Bound states of a waveguide junction with three leads

· · A · · B · ·
· C D · E F G H
· · I · J · · ↓
· K L M N · · ·
← O P · Q R · ·
· ↓ · · S · · ·

The lettered columns are 3, 2, 2, 2, 3, 2 and 2 wide, and the rows, from the top, 2, 3, 3, 3, 3 and 3 high. Each arrow continues its row or column to infinity. With hard walls, bound the eigenvalues λₙ of −∇² below the continuum.

Bounds are rounded outwards (lower ones down, upper ones up). Gaps and binding energies come from the printed numbers.

The leads are 2 and 3 wide, so the continuum's edge is π²/9 = 1.096623. Hersch's method gives each shared border its own number p, and adds p∫ψ² over that border to the energy on one side and −p∫ψ² on the other, which changes nothing in total. Each piece then separates into intervals with these Robin coefficients at their ends (∞ at walls), and λ₁ is at least the lowest piece's level. The table gives each interval's two coefficients and its ground state, with rounded constants and coordinates measured within the piece, and adds up the exact levels, each rounded down.

piece | x ends: ground state | y ends: ground state | level ≥
A | (∞, ∞): sin(πx/2) | (−1.42, ∞): sinh(1.41(2−y)) | 2.467 − 1.988 = 0.479
B | (∞, ∞): sin(πx/3) | (−0.86, ∞): sinh(0.790(2−y)) | 1.096 − 0.625 = 0.471
C | (∞, −0.8): sinh(0.786x) | (∞, ∞): sin(πy/3) | −0.618 + 1.096 = 0.478
D | (0.8, ∞): sin(1.10(2−x)) | (−0.86, 1.42): sinh(0.858(3−y) + 0.70) | 1.209 − 0.736 = 0.473
E | (∞, 0.43): sin(0.990x) | (−0.73, ∞): sinh(0.710(3−y)) | 0.980 − 0.504 = 0.476
F | (−0.43, 0.78): sinh(0.407(3−x) + 0.58) | (∞, 0.86): sin(0.798y) | −0.166 + 0.636 = 0.470
G | (−0.78, 0.67): cosh(0.785(2−x) + 1.3) | (∞, ∞): sin(πy/3) | −0.617 + 1.096 = 0.479
H | (−0.67, ∞): sinh(0.523(2−x)) | (1.41, ∞): sin(0.864(3−y)) | −0.274 + 0.746 = 0.472
I | (∞, ∞): sin(πx/2) | (−1.41, 0.86): cosh(1.41(3−y) + 0.71) | 2.467 − 1.989 = 0.478
J | (∞, ∞): sin(πx/2) | (−1.41, 0.73): cosh(1.41(3−y) + 0.57) | 2.467 − 1.989 = 0.478
K | (∞, 0.04): sin(0.548x) | (−0.15, ∞): sin(0.405(3−y)) | 0.300 + 0.164 = 0.464
L | (−0.04, 0.77): sin(0.469(2−x) + 0.55) | (0.13, 1.41): sin(0.496(3−y) + 0.34) | 0.220 + 0.246 = 0.466
M | (−0.77, 0.49): cosh(0.786(2−x) + 0.73) | (∞, ∞): sin(πy/3) | −0.618 + 1.096 = 0.478
N | (−0.49, ∞): sin(0.122(2−x)) | (0.86, 1.41): sin(0.676(3−y) + 0.45) | 0.014 + 0.457 = 0.471
O | (0.79, 0.29): sin(0.507x + 0.57) | (0.79, 0.15): sin(0.455y + 0.52) | 0.256 + 0.207 = 0.463
P | (−0.29, ∞): sin(0.538(2−x)) | (∞, −0.13): sin(0.425y) | 0.289 + 0.180 = 0.469
Q | (∞, 0.8): sin(1.10x) | (1.41, −0.86): sinh(0.858y + 0.71) | 1.209 − 0.736 = 0.473
R | (−0.8, ∞): sinh(0.786(3−x)) | (∞, ∞): sin(πy/3) | −0.618 + 1.096 = 0.478
S | (∞, ∞): sin(πx/2) | (∞, −1.41): sinh(1.41y) | 2.467 − 1.987 = 0.480

The leads at O, with p = −0.79, have π²/9 − 0.79² ≥ 0.472 and the lead at H, with p = −1.41, has π²/4 − 1.41² ≥ 0.479. So λ₁ ≥ 0.463.

Cutting off a lead 1.5 widths down with a Robin wall of coefficient κ leaves a tail that costs at least its threshold minus κ². So λₙ is at least the smaller of that and the cut region's n-th level, which finite elements bound by Lehmann–Goerisch. The same functions, with tails that decay at the rate κ, give upper bounds. Binding is the edge minus the upper bound.

n | widest lead's κ | lower | upper | binding/edge | gap/binding
1 | 0.7581 | 0.521630 | 0.521636 | 52.4% | 0.0010%
2 | 0.4195 | 0.920506 | 0.920527 | 16.1% | 0.012%
3 | 0.4098 | 0.928614 | 0.928637 | 15.3% | 0.014%

Neumann cuts at the arrows' tails (Robin ones in narrower leads) leave level 4 at or above 1.202, so exactly three levels lie below the edge. The maps give the trial probabilities in percent (uncertified), with the sign of ψ, or ± where both signs matter.

n = 1, with 5% in the leads:
 · <1  ·  · <1  ·  ·
<1 <1  · <1 <1 <1 <1
 · <1  · <1  ·  ·  ·
24 16  1 <1  ·  ·  ·
42 12  · <1 <1  ·  ·
 ·  ·  · <1  ·  ·  ·

n = 2, with under 1% in the leads:
  ·  <1   ·   · +10   ·   ·
 <1  <1   ·  +8 +68 +12  +2
  ·  <1   ·  <1   ·   ·   ·
 <1  <1  <1  <1   ·   ·   ·
 <1  <1   ·  <1  <1   ·   ·
  ·   ·   ·  <1   ·   ·   ·

n = 3, with 20% in the leads:
  ·  <1   ·   ·  <1   ·   ·
 <1  <1   ·  <1  <1  <1  <1
  ·  −1   ·  <1   ·   ·   ·
 −9 −28 −10  −2   ·   ·   ·
+29  ±1   ·  <1  <1   ·   ·
  ·   ·   ·  <1   ·   ·   ·